Power iteration with two-sided bounds for the Bose–Hubbard model on a ring of seven sites

The bonds ⟨ij⟩ are 1–2, 1–7, 2–3, 3–4, 4–5, 5–6, 6–7. N bosons have H = −Σ t(bᵢ†bⱼ + bⱼ†bᵢ) + Σ U nᵢ(nᵢ − 1)/2. Enclose the lowest eigenvalue E₀ for
  (a) N = 3; t = 1; U = −1
  (b) N = 3; t = 1; U = 4

Bounds are rounded outwards (lower ones down, upper ones up). Percentages come from the rounded numbers as printed.

(a) Use the symmetric wavefunction ψ of the N positions, labelled by the sites' occupations. A hop from a site with n bosons then carries a factor n. No off-diagonal element is positive, so by Perron–Frobenius some ground state is nonnegative and has every symmetry. Up to the site permutations (1 2 3 4 5 6 7) and (1 2)(3 7)(4 6), the amplitudes (with their weights) are ψ₁ on 3000000 (7), ψ₂ on 2100000 (42), ψ₃ on 2010000 (42), ψ₄ on 2001000 (42), ψ₅ on 1110000 (42), ψ₆ on 1101000 (84), ψ₇ on 1100100 (42), ψ₈ on 1010100 (42). The weight w counts the configurations that share an amplitude, times N!/Π nᵢ!. H is symmetric for the squared norm Σ wψ², and ⟨H⟩ = Σ wψ(Hψ)/Σ wψ². On the amplitudes, H acts as
  (Hψ)₁ = −3ψ₁ − 6ψ₂
  (Hψ)₂ = −ψ₁ − 3ψ₂ − ψ₃ − 2ψ₅
  (Hψ)₃ = −ψ₂ − ψ₃ − ψ₄ − 2ψ₅ − 2ψ₆
  (Hψ)₄ = −ψ₃ − 2ψ₄ − 2ψ₆ − 2ψ₇
  (Hψ)₅ = −2ψ₂ − 2ψ₃ − 2ψ₆
  (Hψ)₆ = −ψ₃ − ψ₄ − ψ₅ − ψ₆ − ψ₇ − ψ₈
  (Hψ)₇ = −2ψ₄ − 2ψ₆ − 2ψ₈
  (Hψ)₈ = −2ψ₆ − 2ψ₇ − 2ψ₈

For any positive ψ, E₀ lies between the least and the greatest ratio Hψ/ψ (Collatz–Wielandt), taken entry by entry. A well-chosen constant minus H amplifies the ground state. Apply −2 − H repeatedly, removing common factors. Each row gives valid bounds, rounded outwards, with the first entry that sets each, and the best are kept:
ψ | Hψ | least ratio | greatest ratio
(1, 1, 1, 1, 1, 1, 1, 1) | (−9, −7, −7, −7, −6, −6, −6, −6) | −9.0000 (ψ₁) | −6.0000 (ψ₅)
(7, 5, 5, 5, 4, 4, 4, 4) | (−51, −35, −31, −31, −28, −26, −26, −24) | −7.2858 (ψ₁) | −6.0000 (ψ₈)
(37, 25, 21, 21, 20, 18, 18, 16) | (−261, −173, −143, −135, −128, −114, −110, −104) | −7.0541 (ψ₁) | −6.1111 (ψ₇)
(187, 123, 101, 93, 88, 78, 74, 72) | (−1299, −833, −649, −591, −604, −506, −486, −448) | −6.9466 (ψ₁) | −6.2222 (ψ₈)
(925, 587, 447, 405, 428, 350, 338, 304) | (−6297, −3989, −2995, −2633, −2768, −2272, −2118, −1984) | −6.8076 (ψ₁) | −6.2662 (ψ₇)
The last ψ has ⟨H⟩ = −412086549/62405749 ≤ −6.6033.

Hence −6.8076 ≤ E₀ ≤ −6.6033, a gap of 5.7% of the trial energy's depth below the best unsymmetrized configuration (at −3). Numerically (uncertified) E₀ ≈ −6.6216, so the lower bound has 91% of the slack.

(b) Now
  (Hψ)₁ = 12ψ₁ − 6ψ₂
  (Hψ)₂ = −ψ₁ + 2ψ₂ − ψ₃ − 2ψ₅
  (Hψ)₃ = −ψ₂ + 4ψ₃ − ψ₄ − 2ψ₅ − 2ψ₆
  (Hψ)₄ = −ψ₃ + 3ψ₄ − 2ψ₆ − 2ψ₇
  (Hψ)₅ = −2ψ₂ − 2ψ₃ − 2ψ₆
  (Hψ)₆ = −ψ₃ − ψ₄ − ψ₅ − ψ₆ − ψ₇ − ψ₈
  (Hψ)₇ = −2ψ₄ − 2ψ₆ − 2ψ₈
  (Hψ)₈ = −2ψ₆ − 2ψ₇ − 2ψ₈

Apply 8 − H repeatedly:
ψ | Hψ | least ratio | greatest ratio
(1, 1, 1, 1, 1, 1, 1, 1) | (6, −2, −2, −2, −6, −6, −6, −6) | −6.0000 (ψ₅) | 6.0000 (ψ₁)
(1, 5, 5, 5, 7, 7, 7, 7) | (−18, −10, −18, −18, −34, −38, −38, −42) | −18.0000 (ψ₁) | −2.0000 (ψ₂)
(13, 25, 29, 29, 45, 47, 47, 49) | (6, −82, −122, −130, −202, −246, −250, −286) | −5.8368 (ψ₈) | 0.4616 (ψ₁)
(49, 141, 177, 181, 281, 311, 313, 339) | (−258, −506, −798, −882, −1258, −1602, −1662, −1926) | −5.6815 (ψ₈) | −3.5886 (ψ₂)
The last ψ has ⟨H⟩ = −121690926/23925895 ≤ −5.0861.

Hence −5.6815 ≤ E₀ ≤ −5.0861, a gap of 12% of the trial energy's depth below the best unsymmetrized configuration (at 0). Numerically E₀ ≈ −5.1695, so the lower bound has 86% of the slack.